The ground-state spin of Fe₆Cr₃ as a triangulated polyhedron with 9 vertices

Sites 1, 3, 6 are Cr³⁺ (s = 3/2); sites 2, 4, 5, 7, 8, 9 are Fe³⁺ (s = 5/2). H = Σ J Sᵢ·Sⱼ over 21 bonds (model values, cm⁻¹):
J = 30 on 1–2, 1–5, 1–9, 2–3, 3–4, 3–7, 3–8, 5–6, 6–7, 6–9
J = 10 on 2–4, 2–5, 2–8, 2–9, 4–5, 4–7, 5–7, 5–9, 7–8, 7–9, 8–9
Without diagonalizing, which total spin from 1/2 to 39/2 has the least energy E(S)? M is the total Sᶻ.

Bounds, including those in the coupled state's steps, are rounded outwards (lower ones down, upper ones up). Differences and the percentage come from the printed bounds.

Lieb–Mattis fails on the loop 1–2–5–1, with its 3 antiferromagnetic bonds. A best collinear state turns 3, 5, 9 down and frustrates 1–2, 2–4, 2–8, 4–7, 5–9, 6–7, 7–8, for an energy −1812.5 + 2×537.5 = −737.5 and |M| = 13/2. Others tie with it at |M| = 1/2, 3/2 and 7/2.

S(A) sums the spins on the sites A, and a ⊗ b → c gives the sizes of two spins and of their sum. In a coupled state Sᵢ acts as gᵢS(A) (projection theorem), with g = 1 at first. Joining A to B adds the energy K times the product S(A)·S(B), where K = Σ J gᵢgⱼ over the bonds between them:
  Align S(1,4,6) to 11/2: g = 3/11 for s = 3/2 and 5/11 for s = 5/2.
  Align S(2,7) to 5: g = 1/2.
  Align S(3,9) to 4: g = 3/8 for s = 3/2 and 5/8 for s = 5/2.
  S(1,4,6) with S₅, 11/2 ⊗ 5/2 → 3: product (12 − 35.75 − 8.75)/2 = −16.25, K = 2×30×(3/11) + 10×(5/11) = 230/11, energy −7475/22; g scales by (35.75 − 16.25)/12 = 13/8 and −5/8.
  S(1,4,5,6) with S₈, 3 ⊗ 5/2 → 11/2: product (35.75 − 12 − 8.75)/2 = 7.5, K = 0, energy 0; g scales by (12 + 7.5)/35.75 = 6/11 and 5/11.
  S(1,4,5,6,8) with S(2,7), 11/2 ⊗ 5 → 11/2: product (35.75 − 35.75 − 30)/2 = −15, K = 2×30×(117/484)×(1/2) + 2×10×(195/484)×(1/2) + 2×10×(−15/44)×(1/2) + 2×10×(5/11)×(1/2) = 3005/242, energy < −186.26; g scales by (35.75 − 15)/35.75 = 83/143 and 60/143.
  S(1,2,4…8) with S(3,9), 11/2 ⊗ 4 → 3/2: product (3.75 − 35.75 − 20)/2 = −26, K > 18.6152, energy < −483.99.
So min E ≤ −7475/22 − 186.26 − 483.99 < −1010.0, with S = 3/2. A matrix-product state certifies E(3/2) ≤ −1071.1. Any sector with a lower bound above that is out.

Split H − 164.5M into solvable pieces, whose minima add up to a lower bound. M′ is a piece's own M:
  10 S₁·S₂ − 24.5M′ is least at 3/2 ⊗ 5/2 → 2: 10×(−3.25) − 24.5×2 = −81.5; likewise S₆·S₇
  10 S₄·S₅ − 40M′ is least at 5/2 ⊗ 5/2 → 3: 10×(−2.75) − 40×3 = −147.5; likewise S₈·S₉
  5.5 S₃·S(2,7) is least at 3/2 ⊗ 5 → 7/2: 5.5×(−9) = −49.5
  5.5 S₃·S(4,8) − 24.5M′ is least at 3/2 ⊗ 5 → 7/2: 5.5×(−9) − 24.5×(7/2) = −135.25
  4.5 S₃·S(2,4,7,8) is least at 3/2 ⊗ 10 → 17/2: 4.5×(−16.5) = −74.25
  15 S₅·S(1,6) − 28.5M′ is least at 5/2 ⊗ 3 → 3/2: 15×(−8.5) − 28.5×(3/2) = −170.25; likewise S₉·S(1,6)
  5 S(1,2,5)² − 35M′ is least at spin 5/2: 5×8.75 − 35×(5/2) = −43.75; likewise S(1,2,9)², S(5,6,7)² and S(6,7,9)²
  2.5 S(1,5,9)² − 13M′ is least at spin 5/2: 2.5×8.75 − 13×(5/2) = −10.625; likewise S(5,6,9)²
  5 S(2,3,4)² − 35M′ is least at spin 5/2: 5×8.75 − 35×(5/2) = −43.75; likewise S(2,3,8)², S(3,4,7)² and S(3,7,8)²
Bonds in several pieces get their full J: 3×10 = 30 on 1–2; 15 + 10 + 5 = 30 on 1–5; 2×10 + 5.5 + 4.5 = 30 on 2–3, 3–4; 2×5 = 10 on 5–9 (and bonds equivalent by symmetry). The pieces' fields total 2×35 + 2×28.5 + 24.5 + 13 = 164.5 on 1, 6; 4×35 + 24.5 = 164.5 on 2, 3, 7; 40 + 2×35 + 24.5 = 134.5 on 4, 8; 40 + 2×35 + 28.5 + 2×13 = 164.5 on 5, 9. The field missing on single spins costs at most 2×30×(5/2) = 150. Subtract the squares' s(s+1) terms, 956.25. The sum is −2×81.5 − 2×147.5 − 49.5 − 135.25 − 74.25 − 2×170.25 − 4×43.75 − 2×10.625 − 4×43.75 − 150 − 956.25 = −2535, so at M = S, E(S) ≥ −2535 + 164.5S. That reaches −1071.1 at S ≈ 8.90, and excludes S ≥ 19/2.

A moment bound minimizes ⟨H⟩ requiring only ⟨O†O⟩ ≥ 0 for spin polynomials O of a given degree (at degree 3, scalars and vectors on connected sites), and that S² acts as S(S+1) in the moments used. Optimality adds two facts about a sector's lowest state: ⟨[H, Sᵢ·Sⱼ×Sₖ]⟩ = 0, and ⟨[O, [H, O]]⟩ ≥ 0 for O = Σ c Sᵢ·Sⱼ. Certified bounds on E(S) (costs are for S = 3/2), with a dash where one wasn't run:
S | multiplets | degree 1 (16 moments, <0.1 s) ≥ | degree 2 (234, <0.1 s) ≥ | + optimality (234, 0.2 s) ≥ | + degree 3 (1924, 5 s) ≥ | trial ≤
1/2 | 10,720 | −1353.4 | −1080.0 | −1078.9 | −1071.3 | −1070.9
3/2 | 20,156 | −1360.0 | −1080.4 | −1079.4 | −1071.6 | −1071.1
5/2 | 27,264 | −1354.1 | −1069.9 | −1068.9 | −1061.2 | −1060.6
7/2 | 31,425 | −1336.5 | −1048.6 | – | – | –
9/2 | 32,520 | −1307.3 | −1016.6 | – | – | –
11/2 | 30,900 | −1266.4 | −974.0 | – | – | –
13/2 | 27,256 | −1213.8 | −920.9 | – | – | –
15/2 | 22,439 | −1149.6 | −857.3 | – | – | –
17/2 | 17,280 | −1073.6 | −783.8 | – | – | –
The spins not listed are already excluded.

Degree 1 removes none; degree 2 removes S = 5/2 to 17/2; optimality removes none; degree 3 removes none. E(3/2) is enclosed to 0.5 cm⁻¹ (0.047% of 1071.1). The bounds don't decide between S = 1/2 and 3/2. The trial energy for S = 1/2 is 0.2 cm⁻¹ above that for 3/2, and E(1/2) is enclosed to 0.4.

Uncertified mean ⟨Sᶻᵢ⟩ at M = S = 3/2 in the last relaxation (trial state in brackets): 0.25 (0.24) on {1,6}, 1.23 (1.24) on {2,7}, −0.88 (−0.88) on {3}, 0.71 (0.70) on {4,8}, −0.99 (−0.99) on {5,9}. Over all sites they add up to M, apart from rounding.